Proving Temple's hypothesis for ¹Σ⁺, ³Σ⁺ and ³Π in BeLiHe⁷⁺ (line, R = 0.5 bohr)

Two electrons move in the continuum around fixed nuclei: Be, Li and He lie on a line in that order, with spacing R, where R = 0.5. In atomic units Ĥ = h₁ + h₂ + 1/r₁₂, with h = −∇²/2 − 4/r_Be − 3/r_Li − 2/r_He. Energies omit the nuclear repulsion, 6/0.5 + 12/0.5 + 8/1 = 44. The point group is C∞v, of whose rotations about the z axis only multiples of 45° are used to sort the states. In each of the sectors ¹Σ⁺ (totally symmetric), ³Σ⁺ and ³Π (transforming like x), the levels are E₀ ≤ E₁ ≤ …, with each multiplet counted once. How much repulsion must a bound on E₁ keep for Temple's inequality to bound E₀?

Bounds are rounded outwards (lower ones and ρ down, upper ones up). Gaps and widths come from the printed numbers, and the gaps are rounded up.

For a normalized ψ of K symmetrized correlated Gaussians, λ = ⟨Ĥ⟩ is an upper bound and r = (Ĥ − λ)ψ is the residual. If λ < ρ ≤ E₁, then (Ĥ − E₀)(Ĥ − ρ) ≥ 0, which gives Temple's E₀ ≥ λ − ‖r‖²/(ρ − λ). Even with half its kinetic energy, h is certified to stay above −26. So with T the electrons' kinetic energy and any s > 0, Ĥ + c ≥ (T + s)/2 for c = 52 + s/2. Dividing the product by Ĥ + c discounts the residual's short wavelengths, and gives the weighted bound E₀ ≥ λ − μ(ρ + c)/(ρ − λ) for a certified μ ≥ 2⟨r|(T + s)⁻¹|r⟩. Both norms are rounded up far enough to cover the rounding of λ.

The states of h below −1.94 are counted by the eigenvalues above 1 of its Birman–Schwinger kernel. Expanding that in 1950 Sturmians, with a bound on the rest, shows that eigenvalue number 31 is at most 0.965, so there are only 30: 10×σ + 6×π + 3×δ + φ. Gaussian orbitals |i⟩ approximate those, and 3×σ + 2×π more, marked °, allow for correlation. Bounds on their residuals prove h ≥ Σ eᵢ|i⟩⟨i| − 1.94(1 − P), where P projects on all 37. These are the main ones used below, with their radius about the centre of charge, their mean inverse distance from each kind of centre (which shows where they sit) and their e:

orbital | √⟨r²⟩ | ⟨1/r_Be⟩ | ⟨1/r_Li⟩ | ⟨1/r_He⟩ | e
1σ | 0.442 | 3.42 | 3.03 | 1.42 | −17.239
2σ | 0.612 | 2.47 | 2.43 | 2.18 | −11.640
1π | 0.823 | 1.44 | 1.54 | 1.15 | −7.543
3σ | 1.03 | 1.27 | 1.71 | 1.51 | −6.768
4σ | 1.1 | 1.37 | 1.14 | 1.29 | −5.482
5σ | 1.5 | 0.98 | 0.95 | 0.89 | −4.596
2π | 1.3 | 1.00 | 0.99 | 1.01 | −4.568
3π | 1.8 | 0.75 | 0.79 | 0.66 | −3.715
6σ | 2.1 | 0.65 | 0.79 | 0.70 | −3.380
4π | 2.0 | 0.59 | 0.59 | 0.61 | −2.607
5π | 2.5 | 0.55 | 0.55 | 0.55 | −2.540
10σ | 3.5 | 0.40 | 0.47 | 0.42 | −2.031
7π° | 1.4 | 1.75 | 1.57 | 1.25 | −0.732
12σ° | 1.3 | 2.38 | 2.14 | 1.27 | −0.408
13σ° | 1.4 | 1.53 | 3.53 | 1.64 | 0.293

Without repulsion a configuration has its bare energy, the sum of its e. A state with an electron outside P is only known to lie above −17.239 − 1.94 = −19.179, a ceiling on every bound from these orbitals. Bazley's projection restores part of the repulsion: by Cauchy–Schwarz, 1/r₁₂ is at least the operator that is (Q r₁₂ Q)⁻¹ on a set Q of configurations and 0 elsewhere, so that replacement lowers every level. A bound is set either by an eigenvalue of the matrix inside Q or by something left outside. Q starts from the lowest two configurations. Each later step adds the lowest one outside if that holds the bound down, and otherwise the one that gains most at that step. The first few give a certificate: with their bare energies D on a diagonal and a rounded matrix M ≥ Q r₁₂ Q, completing squares in D + M⁻¹ − x leaves as many negative ones as there are eigenvalues below x. That is done with the exact M⁻¹ and shown rounded, without terms under 0.0005, and rounding M and x can leave it a little below the table's row for the same configurations. The conclusions use each table's last row, and not these short certificates. Each table also shows how far below λ the two bounds on E₀ fall with that ρ, rounded up.

¹Σ⁺ has 13·14/2 (σ⊗σ) + 8·9/2 (π⊗π) + 3·4/2 (δ⊗δ) + 1·2/2 (φ⊗φ) = 134 configurations. With K = 256 (31 s), λ = −32.1159626, ‖r‖² = 1.30, s = 10, c = 57 and μ = 1.15×10⁻⁵.

added to Q | its bare energy | ρ set by | ρ | ρ − λ | Temple gap | weighted gap
nothing |  | 1σ 2σ | −28.879 | 3.2369626 | 0.402 | 0.0001000
(1σ)² | −17.239 − 17.239 = −34.478 | 1σ 2σ | −28.879 | 3.2369626 | 0.402 | 0.0001000
1σ 2σ | −17.239 − 11.640 = −28.879 | Q's matrix | −27.133 | 4.9829626 | 0.261 | 0.0000690
1σ 5σ | −17.239 − 4.596 = −21.835 | Q's matrix | −27.103 | 5.0129626 | 0.260 | 0.0000686
1σ 4σ | −17.239 − 5.482 = −22.721 | Q's matrix | −27.074 | 5.0419626 | 0.258 | 0.0000683
1σ 3σ | −17.239 − 6.768 = −24.007 | Q's matrix | −27.046 | 5.0699626 | 0.257 | 0.0000680
1σ 12σ° | −17.239 − 0.408 = −17.647 | Q's matrix | −27.024 | 5.0919626 | 0.256 | 0.0000677
all 134 |  | Q's matrix | −26.821 | 5.2949626 | 0.246 | 0.0000656

Dropping the repulsion already gives ρ > λ. For the first three, with x = −27.107:

rows of M | rows of M⁻¹, to four decimals | diagonal of D + M⁻¹ − x
0.537  −0.057  −0.022 | 1.8848  0.1945  0.0467 | −5.4862
−0.057  0.582  −0.123 | 0.1945  1.7708  0.1586 | −0.0012
−0.022  −0.123  1.400 | 0.0467  0.1586  0.7290 | 6.0010

The quadratic form is about 6.001(v₃ + 0.008v₁ + 0.026v₂)² − 5.487(v₁ − 0.035v₂)² + 0.0014v₂². Outside Q nothing is below 1σ 3σ at −24.007, so E₁ ≥ −27.107, against the table's −27.103.

³Σ⁺ has 13·12/2 (σ⊗σ) + 8·7/2 (π⊗π) + 3·2/2 (δ⊗δ) = 109 configurations. With K = 256 (31 s), λ = −27.487633, ‖r‖² = 1.36, s = 10, c = 57 and μ = 1.64×10⁻⁵.

added to Q | its bare energy | ρ set by | ρ | ρ − λ | Temple gap | weighted gap
nothing |  | 1σ 3σ | −24.007 | 3.480633 | 0.391 | 0.000156
1σ 2σ | −17.239 − 11.640 = −28.879 | 1σ 3σ | −24.007 | 3.480633 | 0.391 | 0.000156
1σ 3σ | −17.239 − 6.768 = −24.007 | Q's matrix | −23.052 | 4.435633 | 0.307 | 0.000126
1σ 6σ | −17.239 − 3.380 = −20.619 | Q's matrix | −23.025 | 4.462633 | 0.305 | 0.000125
1σ 13σ° | −17.239 + 0.293 = −16.946 | Q's matrix | −23.008 | 4.479633 | 0.304 | 0.000125
1σ 10σ | −17.239 − 2.031 = −19.270 | Q's matrix | −22.990 | 4.497633 | 0.303 | 0.000125
2σ 5σ | −11.640 − 4.596 = −16.236 | Q's matrix | −22.983 | 4.504633 | 0.302 | 0.000124
all 109 |  | Q's matrix | −22.937 | 4.550633 | 0.299 | 0.000123

Dropping the repulsion already gives ρ > λ. For the first three, with x = −23.026:

rows of M | rows of M⁻¹, to four decimals | diagonal of D + M⁻¹ − x
0.819  −0.087  −0.016 | 1.2329  0.1072  0.0238 | −4.6201
−0.087  1.059  −0.263 | 0.1072  0.9853  0.1296 | 0.0043
−0.016  −0.263  2.012 | 0.0238  0.1296  0.5142 | 2.9212

The quadratic form is about −4.620(v₁ − 0.023v₂ − 0.005v₃)² + 2.921(v₃ + 0.045v₂)² + 0.0010v₂². Outside Q nothing is below 1σ 4σ at −22.721, so E₁ ≥ −23.026, against the table's −23.025.

³Π has 13·8 (σ⊗π) + 8·3 (π⊗δ) + 3·1 (δ⊗φ) = 131 configurations. With K = 256 (46 s), λ = −23.518487, ‖r‖² = 1.50, s = 10, c = 57 and μ = 7.14×10⁻⁵. This ψ also reaches ³Φ, which Bazley's bound puts above −19.199.

added to Q | its bare energy | ρ set by | ρ | ρ − λ | Temple gap | weighted gap
nothing |  | 1σ 2π | −21.807 | 1.711487 | 0.877 | 0.001469
1σ 1π | −17.239 − 7.543 = −24.782 | 1σ 2π | −21.807 | 1.711487 | 0.877 | 0.001469
1σ 2π | −17.239 − 4.568 = −21.807 | Q's matrix | −21.002 | 2.516487 | 0.597 | 0.001022
1σ 5π | −17.239 − 2.540 = −19.779 | Q's matrix | −20.978 | 2.540487 | 0.591 | 0.001013
1σ 7π° | −17.239 − 0.732 = −17.971 | 1σ 3π | −20.954 | 2.564487 | 0.585 | 0.001004
1σ 3π | −17.239 − 3.715 = −20.954 | Q's matrix | −20.948 | 2.570487 | 0.584 | 0.001002
1σ 4π | −17.239 − 2.607 = −19.846 | Q's matrix | −20.944 | 2.574487 | 0.583 | 0.001000
all 131 |  | Q's matrix | −20.926 | 2.592487 | 0.579 | 0.000994

Dropping the repulsion already gives ρ > λ. For the first three, with x = −20.979:

rows of M | rows of M⁻¹, to four decimals | diagonal of D + M⁻¹ − x
0.905  −0.059  −0.018 | 1.1090  0.0569  0.0166 | −2.6940
−0.059  1.248  −0.340 | 0.0569  0.8367  0.1202 | 0.0087
−0.018  −0.340  2.375 | 0.0166  0.1202  0.4384 | 1.6384

The quadratic form is about −2.694(v₁ − 0.021v₂ − 0.006v₃)² + 1.638(v₃ + 0.074v₂)² + 0.0011v₂². Outside Q nothing is below 1σ 3π at −20.954, so E₁ ≥ −20.979, against the table's −20.978.

Below, E₀ is enclosed by λ and the smallest gap. Separate Ritz calculations bound E₁ from above. The width of E₀'s enclosure is given relative to the ionization energy (the ion's ground energy, from a separate trial function, less this level's upper bound: −17.237 + 32.115 = 14.878 for ¹Σ⁺, −17.237 + 27.487 = 10.250 for ³Σ⁺, −17.237 + 23.518 = 6.281 for ³Π).

sector | leading configurations of E₀ → E₁ (uncertified) | E₀ | width | E₁ | E₁ − E₀
¹Σ⁺ | (1σ)² (99%) → 1σ 2σ (97%) | [−32.1160282, −32.1159626] | 0.00044% | [−26.821, −26.627] | [5.294, 5.490]
³Σ⁺ | 1σ 2σ (over 99%) → 1σ 3σ (98%) | [−27.487756, −27.487633] | 0.0012% | [−22.937, −22.909] | [4.550, 4.579]
³Π | 1σ 1π (99%) → 1σ 2π (98%) | [−23.519481, −23.518487] | 0.016% | [−20.926, −20.888] | [2.592, 2.632]

The second Ritz value of ψ's Gaussians, −22.889 in ³Σ⁺ and −20.835 in ³Π, is above E₁ and would be a false ρ. The lowest triplet is ³Σ⁺, as the same methods give ³Π ≥ −23.519481, ³Δ ≥ −20.527, ³Φ ≥ −19.199 and at least −19.179 in every other sector.